A Delsarte–Yudin test of the axes through the roots of A₃ as a ground state of exp(−2r)/r on ℝP²

N = 6 undirected axes in ℝ³ act as classical particles. Two at an angle θ have the distance r = sin θ. The energy E sums exp(−2r)/r over all 15 pairs, and E₀ is its minimum. The candidate is the axes through the roots of A₃, normalized.

Bounds are rounded outwards (lower ones down, upper ones up). Unlike other decimals, differences from a bound (also as percentages) use its printed value.

The Coxeter number is 4, so there are 3 × 4 roots. Each has its negative, 2 × 4 − 4 = 4 roots at 60°, as many at 120°, and the rest at 90°. Opposite points share an axis, so the counts at ± each inner product are added and halved.

Write exp(−2r)/r as f(t), with t = cos²θ. The zonal polynomials of ℝP² are P₁ = (3t − 1)/2, P₂ = (35t² − 30t + 3)/8, P₃ = (231t³ − 315t² + 105t − 5)/16, … Decimals are calculated from unrounded values, and then rounded.
t | partners n | f | P₁ | P₂ | P₃
0 | 1 | 0.135335 | −1/2 | 3/8 | −5/16
1/4 | 4 | 0.204291 | −1/8 | −37/128 | 331/1024
So E/N = ½ Σ n f = 0.47625. The candidate's structure factors S_k = 1 + Σ n P_k are S₁ = 0, S₂ = 7/32, S₃ = 507/256, so it's a 1-design. Any configuration's S_k are sums of squares, and for h = Σ c_k P_k,
2E/N = 6c₀ − h(1) + Σ n (f − h) + Σ_(k≥1) c_k S_k.
A bound needs h ≤ f and c₁, c₂, … ≥ 0.

Interpolating f at its own 0, 1/4, 1/4 gives Newton coefficients 0.135335, 0.275823, 0.385064, and h = 0.2722 + 0.339741 P₁ + 0.0880147 P₂. It proves E₀/N ≥ 0.46662, and misses the candidate by (c₂S₂)/2 ≈ 0.00963.

With S₁ = 0 the 5 partners have the mean t = 1/5, so Jensen's inequality suggests a tangent there. At t = 1/5, f = 0.186881 and f′ = 0.32574, so the tangent is h = 0.230313 + 0.21716 P₁. The slack f − h = (t − 1/5)² f⁽²⁾(ξ)/2 is nonnegative, like every derivative of f. Hence E₀/N ≥ (6c₀ − h(1))/2 ≈ (6 × 0.230313 − 0.447473)/2, and
0.46720 ≤ E₀/N ≤ 0.47625.

These bounds differ by 0.00905, which is 1.9% of the upper bound. Of the slack, 75.2% comes from t = 0 and 24.8% from t = 1/4. The candidate is not a ground state: numerical descent reaches a verified E/N ≤ 0.46721, which is below the candidate's E/N by 0.00904, or over 99% of the gap. So 0.46720 ≤ E₀/N ≤ 0.46721.